Frustrating spins 1/2 on a 13-site fragment of the face-centred cubic lattice

All 13 sites have spin s = 1/2. H = Σ J Sᵢ·Sⱼ over 18 bonds:
J = 1 on 1–3, 2–3, 3–4, 4–6, 5–7, 5–8, 6–9, 7–9, 8–10, 10–11, 11–12, 11–13
J = x on 1–4, 2–4, 4–9, 5–10, 10–12, 10–13
As x rises from 0, bound the first point x* at which the ground state's total spin changes.

Bounds are rounded outwards (lower ones down, upper ones up), and the intercepts and slopes of the states' lines are rounded up. Percentages come from the printed bounds.

Write H = A + xB. For x ≤ 0, Lieb–Mattis applies to the sublattices {1,2,4,5,9,10,12,13} and {3,6,7,8,11}, of spins 8×1/2 = 4 and 5×1/2 = 5/2, so S = 3/2. Let E be the lowest energy with S = 3/2, and F that of the other 6 sectors. Certified diagonalization (0.2 s) gives, at x = 0:
S | multiplets | energy ≥ | slope ⟨B⟩ ≤
1/2 | 429 | −5.088 | 1.048
3/2 | 572 | −5.146 | 1.157
5/2 | 429 | −4.441 | 1.219
7/2 | 208 | −3.055 | 1.194
9/2 | 65 | −1.235 | 1.308
The 2 sectors left out have energy ≥ 0.876.

Split B into solvable pieces, with S(…) summing spins:
  S₄·S(1,2,9) ≥ −(1/2)×(3/2 + 1) = −1.25; likewise S₁₀·S(5,12,13)
So B ≥ −2×1.25 = −2.5. By Weyl, F ≥ −5.088 − 2.5x while E's state at x = 0 gives E ≤ −5.145 + 1.157x, so x* ≥ 0.057/3.657 ≥ 0.0155.

E and F are concave, so they lie above their chords and below their states' lines ⟨A⟩ + x⟨B⟩. The spin holds while one of E's lines is under F's chords, and has changed once one of F's lines is under E's chords. A coarse scan first finds the spin changed at x = 0.5, so start there.
x = 0.5: E ≥ −4.681 with line −4.939 + 0.518x, and F ≥ −4.869 (S = 1/2) with line −4.544 − 0.647x.
  −5.145 + 1.157x minus F's chord is −0.057 at 0 and 0.3025 at 0.5, so x* ≥ 0.5×0.057/0.3595 ≥ 0.079.
  −4.544 − 0.647x minus E's chord is 0.602 at 0 and −0.1865 at 0.5, so x* ≤ 0.5×0.602/0.7885 ≤ 0.39.
x = 0.2: E ≥ −4.926 with line −5.13 + 1.023x, and F ≥ −4.897 (S = 1/2) with line −5.062 + 0.832x.
  [0, 0.2] is safe: at worst, at 0.2, −4.925 < −4.897.
  −5.13 + 1.023x minus F's chord is −0.0284 at 0.2 and 0.2505 at 0.5, so x* ≥ 0.2 + 0.3×0.0284/0.2789 ≥ 0.23.
  −4.544 − 0.647x minus E's chord is 0.2526 at 0.2 and −0.1865 at 0.5, so x* ≤ 0.2 + 0.3×0.2526/0.4391 ≤ 0.38.
x = 0.3: E ≥ −4.829 with line −5.102 + 0.914x, and F ≥ −4.823 (S = 1/2) with line −5.013 + 0.638x.
  [0.2, 0.3] is safe: at worst, at 0.3, −4.827 < −4.823.
  −5.102 + 0.914x minus F's chord is −0.0048 at 0.3 and 0.224 at 0.5, so x* ≥ 0.3 + 0.2×0.0048/0.2288 ≥ 0.304.
  −4.544 − 0.647x minus E's chord is 0.0909 at 0.3 and −0.1865 at 0.5, so x* ≤ 0.3 + 0.2×0.0909/0.2774 ≤ 0.366.
x = 0.4: E ≥ −4.745 with line −5.046 + 0.755x, and F ≥ −4.822 (S = 1/2) with line −4.705 − 0.29x.
  −5.102 + 0.914x minus F's chord is −0.0048 at 0.3 and 0.0856 at 0.4, so x* ≥ 0.3 + 0.1×0.0048/0.0904 ≥ 0.305.
  −4.705 − 0.29x minus E's chord is 0.037 at 0.3 and −0.076 at 0.4, so x* ≤ 0.3 + 0.1×0.037/0.113 ≤ 0.333.
x = 0.32: E ≥ −4.8109 with line −5.0944 + 0.8864x, and F ≥ −4.8103 (S = 1/2) with line −4.9987 + 0.589x.
  [0.3, 0.32] is safe: at worst, at 0.32, −4.8107 < −4.8103.
  −5.0944 + 0.8864x minus F's chord is −0.000452 at 0.32 and 0.08216 at 0.4, so x* ≥ 0.32 + 0.08×0.000452/0.082612 ≥ 0.3204.
  −4.9987 + 0.589x minus E's chord is 0.00068 at 0.32 and −0.0181 at 0.4, so x* ≤ 0.32 + 0.08×0.00068/0.01878 ≤ 0.3229.
x = 0.324: E ≥ −4.8074 with line −5.0926 + 0.8808x, and F ≥ −4.8093 (S = 1/2) with line −4.7956 − 0.0421x.
  −5.0944 + 0.8864x minus F's chord is −0.000452 at 0.32 and 0.0020936 at 0.324, so x* ≥ 0.32 + 0.004×0.000452/0.0025456 ≥ 0.3207.
  −4.7956 − 0.0421x minus E's chord is 0.001828 at 0.32 and −0.0018404 at 0.324, so x* ≤ 0.32 + 0.004×0.001828/0.0036684 ≤ 0.3220.
x = 0.321: E ≥ −4.81 with line −5.094 + 0.885x, and F ≥ −4.8097 (S = 1/2) with line −4.9979 + 0.5864x.
  [0.32, 0.321] is safe: at worst, at 0.321, −4.8099 < −4.8097.
  −5.094 + 0.885x minus F's chord is −0.000215 at 0.321 and 0.00204 at 0.324, so x* ≥ 0.321 + 0.003×0.000215/0.002255 ≥ 0.3212.

So 0.3212 ≤ x* ≤ 0.3220. The width is 0.25% of the lower end, and Weyl's bound reached 4.8% of that end. To first order in x, S = 1/2 would cross at (−5.088 + 5.146)/(1.157 − 1.048) ≈ 0.532. Classical spins start to cant near 0.333. Further diagonalization finds a ground state with S = 1/2 at x = 0.323, 0.5, 1, 1.5, 2, 3, 5 and 10.